Lower bounds from smaller clusters, for t K⁺ p̄ π⁻

Four point charges move in continuous three-dimensional space, with H = Σ pᵢ²/2mᵢ + Σᵢ<ⱼ qᵢqⱼ/rᵢⱼ and ħ = 1. Particles 1 to 4 are t, p̄, K⁺, π⁻, with charges +1, −1, +1, −1 and masses 26.58, 8.88, 4.672, 1.321 in muon masses, so that energies are in muonic hartree. Only Coulomb forces act, and nothing decays. E is the bottom of the spectrum, at zero total momentum. Labels such as 12 name groups of particles. Bound E by splitting H.

Bounds are rounded outwards (lower ones down, upper ones up). Gaps, and percentages of them, come from the printed numbers.

If H is split into pieces, E is at least the sum of their ground energies. An attraction −g/r with kinetic energy νk²/2, where the momentum k is conjugate to the separation, has the ground energy −g²/(2ν). An isolated pair has ν = 1/mᵢ + 1/mⱼ:
attracting pairs | g | ν | energy alone
12 | 1 | 1/26.58 + 1/8.88 | −3.328
14 | 1 | 1/26.58 + 1/1.321 | −0.6292
23 | 1 | 1/8.88 + 1/4.672 | −1.531
34 | 1 | 1/4.672 + 1/1.321 | −0.5149

Drop the repulsions (13, 24) and divide each particle's kinetic energy equally among its attractions. Rounded down, the pairs get ν₁₂ = 0.07511; ν₁₄ = 0.3973; ν₂₃ = 0.1633; ν₃₄ = 0.4855, so E ≥ −½[1/0.07511 + 1/0.3973 + 1/0.1633 + 1/0.4855] ≥ −12.008. Better, particle 1 gives all to 12; 2 gives all to 12; 3 gives all to 23; 4 gives 0.5 to 14 and 0.5 to 34. Then ν₁₂ = 0.1502; ν₁₄ = ν₃₄ = 0.3785; ν₂₃ = 0.2140, and E ≥ −½[1/0.1502 + 2 × 1/0.3785 + 1/0.2140] ≥ −8.308.

At zero total momentum p₁ can be eliminated, and any combination Σcₙpₙ with cⱼ − cᵢ = 1 (and c₁ = 0) is conjugate to the separation of i and j. A semidefinite program picks
k₁₂ = p₂ + 0.48p₃ + 0.28p₄, ν₁₂ = 0.143
k₁₄ = 0.03p₂ + 0.1p₃ + p₄, ν₁₄ = 0.458
k₂₃ = −0.15p₂ + 0.85p₃ + 0.22p₄, ν₂₃ = 0.266
k₃₄ = −0.02p₂ − 0.2p₃ + 0.8p₄, ν₃₄ = 0.486
To three decimals, Σνk² is 0.15p₂² + 0.249p₃² + 0.793p₄² + 0.076p₂·p₃ + 0.074p₂·p₄ + 0.074p₃·p₄, and twice the kinetic energy is 0.15p₂² + 0.252p₃² + 0.795p₄² + 0.075p₂·p₃ + 0.075p₂·p₄ + 0.075p₃·p₄. Unrounded, the latter minus the former is positive semidefinite. So E ≥ −½[1/0.143 + 1/0.458 + 1/0.266 + 1/0.486] ≥ −7.497.

A triple can also keep part of a repulsion. Each takes a positive part of the kinetic form, which fixes its three ν (rounded here, with their shares of the isolated values; the rest of each is spent in triples that lack that pair). Its energy is at least inf (hφ)/φ for its Hamiltonian h and any φ > 0 (Barta). Here log φ is a polynomial of 255 terms in compactified distances, and Bernstein expansions verify the infimum. With optimized shares:
124: potential −0.45/r₁₂ − 0.87/r₁₄ + 0.83/r₂₄, with ν₁₂ = 0.06750 (45%), ν₁₄ = 0.25118 (32%), ν₂₄ = 0.14598 (17%). Its pair 14 alone would have −1.507, and the triple is above −1.5164.
123: potential −0.55/r₁₂ − 0.87/r₂₃ + 0.87/r₁₃, with ν₁₂ = 0.08266 (55%), ν₂₃ = 0.20684 (63%), ν₁₃ = 0.05982 (24%). Its pair 12 alone would have −1.830, and the triple is above −1.8450.
234: potential −0.13/r₂₃ − 0.54/r₃₄ + 0.17/r₂₄, with ν₂₃ = 0.08511 (26%), ν₃₄ = 0.47881 (49%), ν₂₄ = 0.21264 (24%). Its pair 34 alone would have −0.3045, and the triple is above −0.3057.
134: potential −0.13/r₁₄ − 0.46/r₃₄ + 0.13/r₁₃, with ν₁₄ = 0.2883 (36%), ν₃₄ = 0.4311 (44%), ν₁₃ = 0.0143 (5.7%). Its pair 34 alone would have −0.2454, and the triple is above −0.2487.
So E ≥ −1.5164 − 1.8450 − 0.3057 − 0.2487 ≥ −3.916.

Alternatively, keep all six forces. At each distance R of its nuclei, a hydrogen molecule's electrons lie above the clamped curve W(R), which includes 1/R and is bounded below separately. Let −ε(s) be the resulting lower bound on the nuclear motion sk²/2 + W, so that ε(0) = 1.1746. Let 2 and 4 play the molecule's electrons, with an inverse mass of at least a = 0.1126, and keep only the relative motion of 1 and 3, whose inverse masses, rounded down, add up to ν = 0.25162. Scaling gives s = ν/a ≥ 2.2, and E ≥ −ε/a = −1.0118/0.1126 ≥ −8.986. Better, give a share θ of the whole potential to this molecule, with a = 0.1126, and the rest to a second, of opposite charges, in which 1 and 3 play the electrons, with inverse mass b = 0.03762. What is left lets the nuclei vibrate with s = (0.25162 − 2b)/a ≥ 1.5 and (0.8696 − 2a)/b ≥ 17. So E ≥ −1.0118θ²/a − 1.0118(1 − θ)²/b, whose maximum, near θ = 0.750, is at least −6.736. The value ε = 1.0118 isn't set by the well, but is all that is proved about W beyond R = 170.

From above, the separately calculated fragments 12 + 34 give E ≤ −3.843, which 200 correlated Gaussians don't improve. Relative to that energy:
pieces | E ≥ | gap | seconds
pairs, equal shares | −12.008 | 212% | –
pairs, tuned shares | −8.308 | 116% | –
pairs, mixed momenta | −7.497 | 95% | 0.07
triples | −3.916 | 1.9% | 130
one hydrogen molecule | −8.986 | 134% | –
two hydrogen molecules | −6.736 | 75% | –
Thus −3.916 ≤ E ≤ −3.843, from the row for triples. Triples close 98% of the gap that pairs leave.

The rest is uncertified. The triples' own trial energies add up to −3.888, so up to about 38% of their gap comes from bounding them, and the rest from the splitting. With the repulsions dropped, the best triples would give about −7.31. The last column is the loss, relative to |E|, of the best splitting without that triple and its copies.
triple | loss without it
124 | 14%
123 | 38%
234 | 1.6%
134 | 1.3%